Delsarte–Yudin and Cohn–Woo three-point bounds for 11 axes on ℝP⁴ with the Gaussian core exp(−2.5r²)

N = 11 undirected axes in ℝ⁵ act as classical particles. Two at an angle θ have the distance r = sin θ. The energy E sums exp(−2.5r²) over all 55 pairs, and E₀ is its minimum.

Bounds are rounded outwards (lower ones down, upper ones up). The percentages that pairs and triples leave or close come from the printed bounds, and shares of the slack are rounded so that they add up.

With t = cos²θ, a pair has f(t) = exp(2.5t − 2.5). The zonal polynomials of ℝP⁴ are P₁ = (5t − 1)/4, P₂ = (21t² − 14t + 1)/8, P₃ = (429t³ − 495t² + 135t − 5)/64, P₄ = (2431t⁴ − 4004t³ + 2002t² − 308t + 7)/128, … By the addition theorem, each structure factor S_k = 1 + (2/11) Σ_pairs P_k(t) is a sum of squares. For h = Σ c_k P_k,
E = 60.5 c₀ − 5.5 h(1) + Σ_pairs (f − h) + 5.5 Σ_(k≥1) c_k S_k,
so E₀ ≥ 60.5 c₀ − 5.5 h(1) if h ≤ f and c₁, c₂, … ≥ 0.

Where should h touch f? The uniform moments are ⟨t^j⟩ = 1/5, 3/35, … If S₁ to S_m vanished, a particle's 10 partners would have Σ t^j = 11⟨t^j⟩ − 1 = 6/5, −2/35, … up to j = m. Rule m, the Gauss or Radau quadrature for these sums, puts w partners at each root t of a polynomial. As f's derivatives are nonnegative, its Hermite interpolant there is an h ≤ f. Each has c_k ≥ 0, and proves E₀ ≥ 5.5 Σ w f. The last column is the rule's own 1 + Σ w P_(m+1)(t), which no real configuration can make negative. All entries are calculated from the unrounded t and w.
m | polynomial | t (w) | f(t) | lower bound | S_(m+1)
1 | 25t − 3 | 3/25 (10) | 0.1108 | 6.0941 | 0.53
At m = 2, the rule has a root outside (0, 1). Rule 1 has S₃ = 1.8, S₄ = 0.41, S₅ = 1.3, S₆ = 1.0, S₇ = 0.80, and nothing negative up to k = 12, so by duality those degrees add nothing.

The tangent at t = 0.12 is, to 6 decimals,
h = 0.110803 + 0.277008(t − 0.12)
= 0.077562 + 0.277008t
= 0.132964 + 0.221606 P₁.
Here f − h = (t − 0.12)² f⁽²⁾(ξ)/2 ≥ 0, h(1) = 0.35457 and E₀ ≥ 6.094.

Rule 1 needs equiangular axes with Σ_z (x·z)(z·y) = (11/5) x·y. Among the 9 triangles on a pair, positive minus negative products of cosines would number (1/5)/√t = 0.5774, so 4.7887 would be positive, which isn't an integer. About one particle, each of its partners would see others at azimuthal cosines 0.257 (×4.789), −0.53 (×4.211), so (from the unrounded values) their structure factors on S³ would start 0, 0, 0.91, 0.33, 2, 1.69, −0.14, first negative at k = 7.

For three distinct particles x, y, z let u = x·y, v = x·z, p = y·z − uv and q = (1 − u²)(1 − v²). The zonal polynomials of the azimuths about x become Q₀ = 1, Q₁ = p, Q₂ = (4p² − q)/3, Q₃ = 2p³ − pq, Q₄ = (16p⁴ − 12p²q + q²)/5, Q₅ = (16p⁵ − 16p³q + 3pq²)/3, … Averaged over triples, for i, j of the parity of k, M_k[i, j] = 9⟨u^i v^j Q_k⟩ + ⟨u^(i+j) (1 − u²)^k⟩ is positive semidefinite, by the same addition theorem, and the Gram determinant requires q ≥ p². A semidefinite program adds this up to total degree D, and interval arithmetic verifies its bound.
D | moments | nearest shells t (w) with w > 0.06, uncertified | lower bound | seconds
8 | 14 | 0.12 (10) | no gain | 0.3
12 | 33 | 0.12 (10) | no gain | 0.3
16 | 63 | 0.08 (2.1), 0.13 (7.9) | 6.1049 | 0.8
20 | 107 | 0.09 (3.2), 0.14 (6.8) | 6.1051 | 7.2

The best of 1000 numerical descents has, numerically, 2 kinds of site (10 + 1). Its pairs lie at t = 0.084 (×30), 0.149 (×10), 0.175 (×15), where f = 0.1014, 0.1191, 0.1272 (at the unrounded t). Its verified energy gives 6.1051 ≤ E₀ ≤ 6.1409. Random positions average 8.873, so the correlation energy (the amount that the upper bound saves) is 2.732. Pairs alone leave 1.7% of the correlation energy. Triples close 0% of that at D = 8, 0% at D = 12, 23.1% at D = 16 and 23.5% at D = 20, leaving 1.3%.

At D = 16 the gain over pairs (uncertified) falls to 46% without M₁ and 47% without M₂. It stays above 95% without any one of q ≥ p², M₀, M₃, M₄ and M₅. These tests don't cover the other constraints. At D = 20, S₁ to S₃ are 0, 0.54, 1.7 in the relaxed optimum (where 0 means under 10⁻⁴) and 0.012, 0.56, 1.7 in the trial. On the trial, the certificate's slack comes from M₁ (41%), M₂ (24%), M₇ (19%), penalized triangles (13%) and smaller terms (3%).